Casimir bounds for spins 5/2 on a 7-site fragment of the triangular lattice

All 7 sites have spin s = 5/2. H = Σ J Sᵢ·Sⱼ over 9 bonds:
J = 1 on 1–2, 1–3, 1–4, 2–4, 2–5, 3–4, 3–6, 4–5, 5–7
Bound E₀, the lowest of its 279,936 energies, by splitting H into solvable pieces.

Bounds are rounded outwards (lower ones down, upper ones up). Gaps, the slack and its shares come from the printed numbers.

If H is a sum of pieces, E₀ is at least the sum of their lowest eigenvalues. S(A) sums the spins on the sites A, so S(A)² = Σ s(s+1) + 2Σ Sᵢ·Sⱼ. Two such spins of sizes a and b, coupled to c (written a ⊗ b → c), have S(A)·S(B) = [c(c+1) − a(a+1) − b(b+1)]/2. Images are under (1 2)(3 5)(6 7).

Minimizing each bond, E₀ ≥ −9×(5/2)×(5/2 + 1) = −78.75. That would need S₄·S(1,2,3,5) = −4×8.75 = −35, below its minimum −27.5.

A star is a site with some of its neighbours. A linear program shares the couplings among stars:
  S₃·S(1,4,6) ≥ −(5/2)×(15/2 + 1) = −21.25; likewise S₅·S(2,4,7)
  0.5 S₁·S(2,4) ≥ −0.5×(5/2)×(5 + 1) = −7.5; likewise S₂·S(1,4)
  0.5 S₄·S(1,2) ≥ −0.5×(5/2)×(5 + 1) = −7.5
Pairs in several pieces get their full J: 2×0.5 = 1 on 1–2, 1–4 (and pairs equivalent by symmetry). So E₀ ≥ −2×21.25 − 2×7.5 − 7.5 = −65. No weights do better: ⟨Sᵢ·Sⱼ⟩ = −7.5 on 1–2, 1–4, 2–4; −6.25 on 1–3, 2–5, 3–4, 4–5; −8.75 on 3–6, 5–7 obeys all such inequalities at this energy. But it makes S(1,2,4)² = 26.25 + 2×(−3×7.5) = −18.75, below its minimum 0.75.

Adding triangles:
  0.5 S(1,3,4)² ≥ 0.5×(1/2)×(3/2) = 0.375; likewise S(2,4,5)²
  S₁·S₂ ≥ −(5/2)×(5/2 + 1) = −8.75
  S₃·S₆ ≥ −(5/2)×(5/2 + 1) = −8.75; likewise S₅·S₇
Subtract the squares' s(s+1) terms, 3×8.75 = 26.25. So E₀ ≥ 2×0.375 − 8.75 − 2×8.75 − 26.25 = −51.75. Bicliques such as S(1,4)·S(2,3) gain nothing.

S(A)², S(B)² and S(A)·S(B) commute, so mixed pieces are solvable too, bonded or not:
  S₃·S(1,4,6) + 0.192 S(1,4,6)² is least at 5/2 ⊗ 13/2 → 4: (−18.75) + 0.192×48.75 = −9.39 [2 images]
  0.376 S₄·S(1,2) + 0.5 S(1,2)² is least at 5/2 ⊗ 1 → 3/2: 0.376×(−3.5) + 0.5×2 = −0.316
  −0.384 S₆·S(1,4) + 0.12 S(1,4)² is least at 5/2 ⊗ 4 → 13/2: −0.384×10 + 0.12×20 = −1.44 [2 images]
Pairs in several pieces get their full J: 0.384 + 0.376 + 0.24 = 1 on 1–4; 0.384 − 0.384 = 0 on 1–6, 4–6 (and pairs equivalent by symmetry). Subtract the squares' s(s+1) terms, 2.632×8.75 = 23.03. So E₀ ≥ −2×9.39 − 0.316 − 2×1.44 − 23.03 = −45.006.

Any state's mean energy bounds E₀ from above. A collinear state with 2, 3, 5 down frustrates 1–4, 2–5 and gives −7×6.25 + 2×6.25 = −31.25. In a coupled state Sᵢ acts as gᵢS(A) (projection theorem), with g = 1 at first. Joining A to B adds the energy K times the product S(A)·S(B), where K = Σ J gᵢgⱼ over the bonds between them:
  Align S(1,5) to 5: g = 1/2.
  Align S(2,3) to 5: g = 1/2.
  S(2,3) with S₆, 5 ⊗ 5/2 → 5/2: product (8.75 − 30 − 8.75)/2 = −15, K = 1×(1/2) = 0.5, energy −7.5; g scales by (30 − 15)/8.75 = 12/7 and −5/7.
  S(2,3,6) with S₄, 5/2 ⊗ 5/2 → 3: product (12 − 8.75 − 8.75)/2 = −2.75, K = 2×1×(6/7) = 12/7, energy −33/7; g scales by 1/2 and 1/2.
  S(2,3,4,6) with S₇, 3 ⊗ 5/2 → 11/2: product (35.75 − 12 − 8.75)/2 = 7.5, K = 0, energy 0; g scales by (12 + 7.5)/35.75 = 6/11 and 5/11.
  S(1,5) with S(2,3,4,6,7), 5 ⊗ 11/2 → 1/2: product (0.75 − 30 − 35.75)/2 = −32.5, K = 3×1×(18/77)×(1/2) + 2×1×(3/11)×(1/2) + 1×(5/11)×(1/2) = 131/154, energy −8515/308.
So E₀ ≤ −7.5 − 33/7 − 8515/308 < −39.860, with S = 1/2.

method | certified E₀ | relative gap to −43.360
9 bonds | ≥ −78.750 | 82%
+ 27 stars | ≥ −65.000 | 50%
+ 3 triangles | ≥ −51.750 | 19%
+ 2 bicliques | ≥ −51.750 | 19%
5 pieces as above | ≥ −45.006 | 3.8%
best mixed pieces found (<0.1 s) | ≥ −45.001 | 3.8%
SDP, ⟨O†O⟩ ≥ 0 for O linear in the spins (12 moments, <0.1 s) | ≥ −51.315 | 18%
SDP, O quadratic (135 moments, <0.1 s) | ≥ −43.872 | 1.2%
collinear | ≤ −31.250 | 28%
coupled | ≤ −39.860 | 8.1%
matrix-product state (80 multiplets kept, S = 3/2, 0.9 s) | ≤ −43.360 | 0

Uncertified ⟨Sᵢ·Sⱼ⟩, averaged over images, in the matrix-product state (coupled state in brackets): −7.14 (−3.80) on 1–2, −4.36 (−3.80) on 1–3, −1.44 (−3.39) on 1–4, −4.70 (−3.39) on 3–4, −7.62 (−7.44) on 3–6. The last split's slack, −43.36 + 45.006 = 1.646, divides among its pieces by how far their means in that state (from unrounded correlations) exceed their minima:
piece | mean | minimum | share with images
0.376 S₄·S(1,2) + 0.5 S(1,2)² | 0.533 | −0.316 | 52%
S₃·S(1,4,6) + 0.192 S(1,4,6)² | −9.18 | −9.39 | 26%
−0.384 S₆·S(1,4) + 0.12 S(1,4)² | −1.25 | −1.44 | 23%
Rounding makes the shares total 101%.